Gap of a frustration-free condensate with 4 modes

N bosons with annihilators a, b, c, d have the Hamiltonian H/N, where H = B₁†B₁ + 2B₂†B₂ + 3B₃†B₃ + 3B₄†B₄ + B₅†B₅ + 3B₆†B₆ + 3B₇†B₇ and
B₁ = a² − ab
B₂ = a² − b²
B₃ = ac − bc
B₄ = 2ac − bd
B₅ = ad − 2bc
B₆ = ad − bd
B₇ = 2c² − cd
Bound the least nonzero level Δ as N → ∞.

All bounds are rounded outwards (lower ones down, upper ones up). The percentage width comes from the printed bounds.

H is a sum of positive terms hᵢⱼ, one for each pair of particles. On monomials in the creation operators it acts by differentiation, and is an integer matrix. It conserves n(c) + n(d). Two particles: H = [[6,−1,−4], [−2,1,0], [−4,0,4]] on a²,ab,b²; H = [[15,0,−3,−6], [0,4,−2,−3], [−3,−2,7,0], [−6,−3,0,6]] on ac,ad,bc,bd; H = [[24,−6], [−12,3]] on c²,cd; and H = 0 on any other pair. So a pair term has norm 27.

Upper bounds. A condensate φ on which every B vanishes has zero energy. Move one boson to an eigenvector of the weighted sum of ∇B∇Bᵀ/|φ|². That state is an eigenstate of H/N up to an error of order 1/√N, so each nonzero eigenvalue x is at least Δ. A search for condensates with low x gave these examples. By amplitudes a:b:c:d,
0:0:0:1 has [[4,−3,0,0], [−3,6,0,0], [0,0,3,0], [0,0,0,0]], x(x − 3)(x² − 10x + 15) = 0, so Δ ≤ 5 − √10 ≤ 1.838.
1:1:0:0 has [[9,−9,0,0], [−9,9,0,0], [0,0,16,−8], [0,0,−8,4]]/2, x²(x − 9)(x − 10) = 0, so Δ ≤ 9.
0:0:1:2 has [[31,−31,0,0], [−31,31,0,0], [0,0,12,−6], [0,0,−6,3]]/5, x²(x − 3)(5x − 62) = 0, so Δ ≤ 3.
1:1:6:12 has [[1125,−1125,48,−24], [−1125,1125,−48,24], [48,−48,448,−224], [−24,24,−224,112]]/182, x²(637x² − 9835x + 24120) = 0, so Δ ≤ 3.059.
1:1:1:2 has [[40,−40,8,−4], [−40,40,−8,4], [8,−8,28,−14], [−4,4,−14,7]]/7, x²(49x² − 805x + 2640) = 0, so Δ ≤ 4.527.
1:1:2:4 has [[133,−133,16,−8], [−133,133,−16,8], [16,−16,64,−32], [−8,8,−32,16]]/22, x²(121x² − 1903x + 5160) = 0, so Δ ≤ 3.483.

Lower bounds. H² sums products of pair terms that coincide (≥ 0), share one particle (T) or are disjoint (R ≥ 0). If T + tR ≥ κH for n particles and some fixed t, averaging over the n-subsets of N particles gives T + tR(n − 3)/(N − 3) ≥ κH(N − 2)/(n − 2). For large N the left side is at most H², so Δ ≥ κ/(n − 2). For n = 3, κ is the least generalized eigenvalue away from the zero mode. On the classes of connected states on which H acts:
a³,a²b,ab²,b³: H = [[18,−2,−4,0], [−6,8,−2,−12], [−12,−2,6,0], [0,−4,0,12]], T = [[222,−30,−52,24], [−90,68,2,−120], [−156,2,50,0], [24,−40,0,96]], 5κ³ − 122κ² + 881κ − 1792 = 0, κ = 3.447
a²c,a²d,abc,abd,b²c,b²d: H = [[36,0,−4,−6,−4,0], [0,14,−2,−4,0,−4], [−8,−4,23,0,−6,−12], [−12,−8,0,11,−4,−6], [−4,0,−3,−2,18,0], [0,−4,−6,−3,0,16]], T = [[822,16,−151,−148,−128,84], [16,140,−28,−51,28,−32], [−302,−56,324,64,−90,−200], [−296,−102,64,138,−24,−78], [−128,28,−45,−12,210,0], [84,−32,−100,−39,0,168]], κ = 7.131
ac²,acd,ad²,bc²,bcd,bd²: H = [[54,−6,0,−6,−6,0], [−12,22,0,−4,−6,−12], [0,0,8,0,−2,−6], [−6,−2,0,38,−6,0], [−12,−6,−4,−12,16,0], [0,−6,−6,0,0,12]], T = [[1908,−270,24,−324,−222,72], [−540,292,48,−52,−36,−156], [24,24,50,24,−26,−60], [−324,−26,24,788,−138,24], [−444,−36,−52,−276,220,48], [72,−78,−60,24,24,90]], 187κ⁵ − 13844κ⁴ + 333907κ³ − 3047322κ² + 8184006κ + 3751704 = 0, κ = −0.3971
c³,c²d,cd²: H = [[72,−12,0], [−36,30,−12], [0,−12,6]], T = [[3672,−900,144], [−2700,666,−108], [432,−108,18]], κ² − 54κ + 9 = 0, κ = 27 − 12√5
That proves nothing.
For n = 4, t = 1, κ is the least generalized eigenvalue away from the zero mode. On the classes of connected states on which H acts:
a⁴,a³b,a²b²,ab³,b⁴: H = [[36,−3,−4,0,0], [−12,21,−4,−12,0], [−24,−6,14,−3,−24], [0,−12,−2,15,0], [0,0,−4,0,24]], T + R = [[1104,−126,−148,48,96], [−504,474,−48,−300,96], [−888,−72,320,−18,−672], [192,−300,−12,270,0], [96,24,−112,0,480]], 26κ⁴ − 2133κ³ + 61608κ² − 733604κ + 2968656 = 0, κ = 8.621
the 8 states connected to a³c: κ = 15.11
the 9 states connected to a²c²: κ = 8.457
the 8 states connected to ac³: κ = −0.1796
c⁴,c³d,c²d²,cd³: H = [[144,−18,0,0], [−72,81,−24,0], [0,−36,36,−18], [0,0,−12,9]], T + R = [[18144,−3564,432,0], [−14256,6534,−2160,432], [2592,−3240,1404,−324], [0,432,−216,54]], (κ − 54)(κ² − 135κ + 54) = 0, κ = 0.4012
That proves nothing.

Lower bounds on Δ as n grows. Knabe's version uses only the n-particle gap ε and the pair term's norm, and the other columns are κ/(n − 2):
n | largest matrix | gap ε of H ≥ | Knabe (ε − 27)/(n − 2) | t = 0 | t = 1 | t = 100 | seconds
3 | 6 | 5.173 | none | fails (≈ −0.40) | fails (≈ −0.40) | fails (≈ −0.40) | 0.02
4 | 9 | 10.01 | none | fails (≈ −0.15) | fails (≈ −0.090) | 0.207 | 0.04
5 | 12 | 11.03 | none | fails (≈ −0.029) | 0.0709 | 0.484 | 0.05
7 | 20 | 13.02 | none | 0.0881 | 0.259 | 0.792 | 0.08
10 | 36 | 16.22 | none | 0.163 | 0.400 | 1.22 | 0.1
15 | 72 | 22.33 | none | 0.167 | 0.566 | 1.66 | 0.3
25 | 182 | 37.43 | 0.453 | 0.167 | 0.892 | 1.815 | 2

So 1.815 ≤ Δ ≤ 1.838, a width of 1.3% of the upper bound. A worst state (uncertified) at n = 25, t = 100 has mean composition 3:1:<1:96%, against 0:0:0:100% for the best condensate above.